Ground-state phase diagram of the Ising model on the lattice of corner-sharing octahedra

The infinite lattice of corner-sharing octahedra consists of the integer points (x, y, z) with exactly one odd coordinate, with metric R² = x² + y² + z². Each site has a spin σ = ±1, and H = Σ J σᵢσⱼ + Σ Y σᵢσⱼσₖσₗ, counting each pair once, with couplings labelled by symmetry class. Y acts on every image of the square (1,0,0), (0,1,0), (2,1,0), (1,2,0) (1 per site).

class | R² | example | pairs per site
1 | 2 | (1,0,0) to (0,1,0) | 4
2 | 4 | (0,1,0) to (2,1,0), ends share 2 class-1 neighbours | 2
2′ | 4 | (−1,0,0) to (1,0,0), ends share 4 class-1 neighbours | 1

Bound the ground-state energy per site, E₀, for all real J₁, J₂, J₂′ and Y.

With spatial averages C = ⟨σᵢσⱼ⟩ and U = ⟨σᵢσⱼσₖσₗ⟩, the energy per site is E = 4J₁C₁ + 2J₂C₂ + J₂′C₂′ + YU. An inequality that holds in every state of a small cluster can be averaged over all the cluster's symmetry images. That makes it a linear constraint on these moments in any configuration, periodic or not. Below, a, b, c, … are the values on a cluster's sites, in order, and brackets give the classes of their pairs.

On the right triangle a (−1,0,0), b (1,0,0), c (0,1,0) [ac, bc in class 1; ab in 2′], ⟨(a+b−c)²⟩ = 3 − 4C₁ + 2C₂′ ≥ 1, as the sum is odd, so L₁ = 1 − 2C₁ + C₂′ ≥ 0.
On the equilateral triangle a (1,0,0), b (0,1,0), c (0,0,1) [all pairs in class 1], (a+b+c)² ≥ 1 gives L₂ = 1 + 3C₁ ≥ 0.
On the square a (1,0,0), b (0,1,0), c (2,1,0), d (1,2,0), add these lines, whose means follow the arrows:
  −(ad + bc) → −2C₂
  abcd → U
Over 2⁴ states the least sum is −1, so L₃ = 1 − 2C₂ + U ≥ 0.
On the square a (1,0,0), b (0,1,0), c (2,1,0), d (1,2,0) [ab, ac, bd, cd in 1; ad, bc in 2; abcd in U], ⟨(1−a)(1+b)(1+c)(1−d) + (1+a)(1−b)(1−c)(1+d)⟩ = 2 − 8C₁ + 4C₂ + 2U, so L₄ = 1 − 4C₁ + 2C₂ + U ≥ 0.
On the sites of L₄, ⟨(1−a)(1−b)(1−c)(1−d) + (1+a)(1+b)(1+c)(1+d)⟩ = 2 + 8C₁ + 4C₂ + 2U, so L₅ = 1 + 4C₁ + 2C₂ + U ≥ 0.
On a (0,−1,0), b (−1,0,0), c (1,0,0), d (0,1,0), e (0,0,1) [ab, ac, ae, bd, be, cd, ce, de in 1; ad, bc in 2′], ⟨(a+b+c+d+e)²⟩ = 5 + 16C₁ + 4C₂′ ≥ 1, so L₆ = 1 + 4C₁ + C₂′ ≥ 0.

These, with the obvious 1 − C₂′ ≥ 0 and 1 − U ≥ 0, enclose a polytope with 12 vertices. As E is linear, its least value at a vertex bounds E₀ from below.

vertex | k with Lₖ = 0 | C₁ | C₂ | C₂′ | U | E
I | 1, 3, 4 | 1 | 1 | 1 | 1 | 4J₁ + 2J₂ + J₂′ + Y
II | 2, 3 | −1/3 | 1 | 1 | 1 | (6J₂ + 3J₂′ + 3Y − 4J₁)/3
III | 1, 4, 5, 6 | 0 | −1 | −1 | 1 | Y − 2J₂ − J₂′
IV | 2, 3, 6 | −1/3 | 1 | 1/3 | 1 | (6J₂ + J₂′ + 3Y − 4J₁)/3
V | 2, 3, 5 | −1/3 | 1/3 | 1 | −1/3 | (2J₂ + 3J₂′ − 4J₁ − Y)/3
VI | 2, 3, 5, 6 | −1/3 | 1/3 | 1/3 | −1/3 | (2J₂ + J₂′ − 4J₁ − Y)/3
VII | 3, 4, 5 | 0 | 0 | 1 | −1 | J₂′ − Y
VIII | 1, 3, 4, 5, 6 | 0 | 0 | −1 | −1 | −J₂′ − Y
IX | 4, 5 | 0 | −1 | 1 | 1 | J₂′ + Y − 2J₂
X | 2, 5 | −1/3 | −1/3 | 1 | 1 | (3J₂′ + 3Y − 4J₁ − 2J₂)/3
XI | 2, 5, 6 | −1/3 | −1/3 | 1/3 | 1 | (J₂′ + 3Y − 4J₁ − 2J₂)/3
XII | 1, 3, 6 | 0 | 1 | −1 | 1 | 2J₂ − J₂′ + Y

Periodic structures realize these:
I: σ = +1 everywhere.
II: σ = −1 only where y ≡ 1 mod 2 (3-site cell).
III: σ = −1 only where x − y − z ≡ 1 mod 4 (6-site cell).
IV: σ = −1 only at (0,1,0), (0,0,1), (0,1,2), with periods (2,0,0), (0,2,0), (0,0,4) (6-site cell).
V: σ = +1 only where 2x + z ≡ 0 mod 4 (6-site cell).
VI: σ = −1 only at (0,1,0), (0,0,1), (0,1,2), with periods (2,2,0), (2,0,2), (0,2,2) (6-site cell).
VII: σ = +1 only at (1,0,0), (0,0,1), (1,2,2), (0,0,3), with periods (2,0,0), (0,4,0), (0,0,4) (12-site cell).
VIII: σ = −1 only at (1,0,0), (0,1,0), (1,2,0), (0,0,1), (2,0,1), (0,1,2), with periods (2,2,2), (2,−2,2), (−2,2,2) (12-site cell).
IX: σ = −1 only at (1,0,0), (3,0,0), (0,1,0), (0,3,0), (0,0,1), (0,0,3), with periods (2,2,2), (2,−2,2), (−2,2,2) (12-site cell).
X: σ = −1 only at (0,1,0), (1,2,0), (0,3,0), (0,0,1), (1,2,2), (0,0,3), with periods (2,0,2), (2,0,−2), (0,4,0) (12-site cell).
XI: σ = −1 only at (0,1,0), (1,2,0), (0,0,1), (1,2,2), (0,3,2), (0,0,3), with periods (2,0,2), (2,0,−2), (0,4,0) (12-site cell).
XII: σ = −1 only at (1,0,0), (0,1,0), (2,1,0), (1,2,0), (0,0,1), (2,0,1), (0,2,1), (2,2,1), (1,0,2), (0,1,2), (2,1,2), (1,2,2), with periods (4,0,0), (0,4,0), (0,0,4) (24-site cell).

As all 12 are realized, the bound is always exact. A realized vertex is a ground state wherever no adjacent vertex (in brackets) is lower, for example:
X: J₂ ≥ 0 (II), J₂ ≥ Y (V), J₁ ≥ J₂ (IX), J₂′ ≤ 0 (XI).
XI: J₁ ≥ J₂ + J₂′ (III), J₂ ≥ 0 (IV), J₂ ≥ Y (VI), J₂′ ≥ 0 (X).
XII: 2J₁ + J₂′ ≥ 0 (I), J₂ ≤ 0 (III), J₂′ ≥ J₁ (IV), J₂ + Y ≤ 0 (VIII).

The last table starts from the box in which each moment has its own range, and admits the Lₖ by cluster size. It counts the region's vertices and those that a structure realizes. The searches whose results were kept took 0.1 s, with candidate clusters and inequalities already listed.

inequalities | vertices | realized | relative volume
none | 16 | 1 | 9.60
up to 3 sites | 16 | 4 | 4.00
up to 4 sites | 12 | 9 | 1.16
up to 5 sites | 12 | 12 | 1.00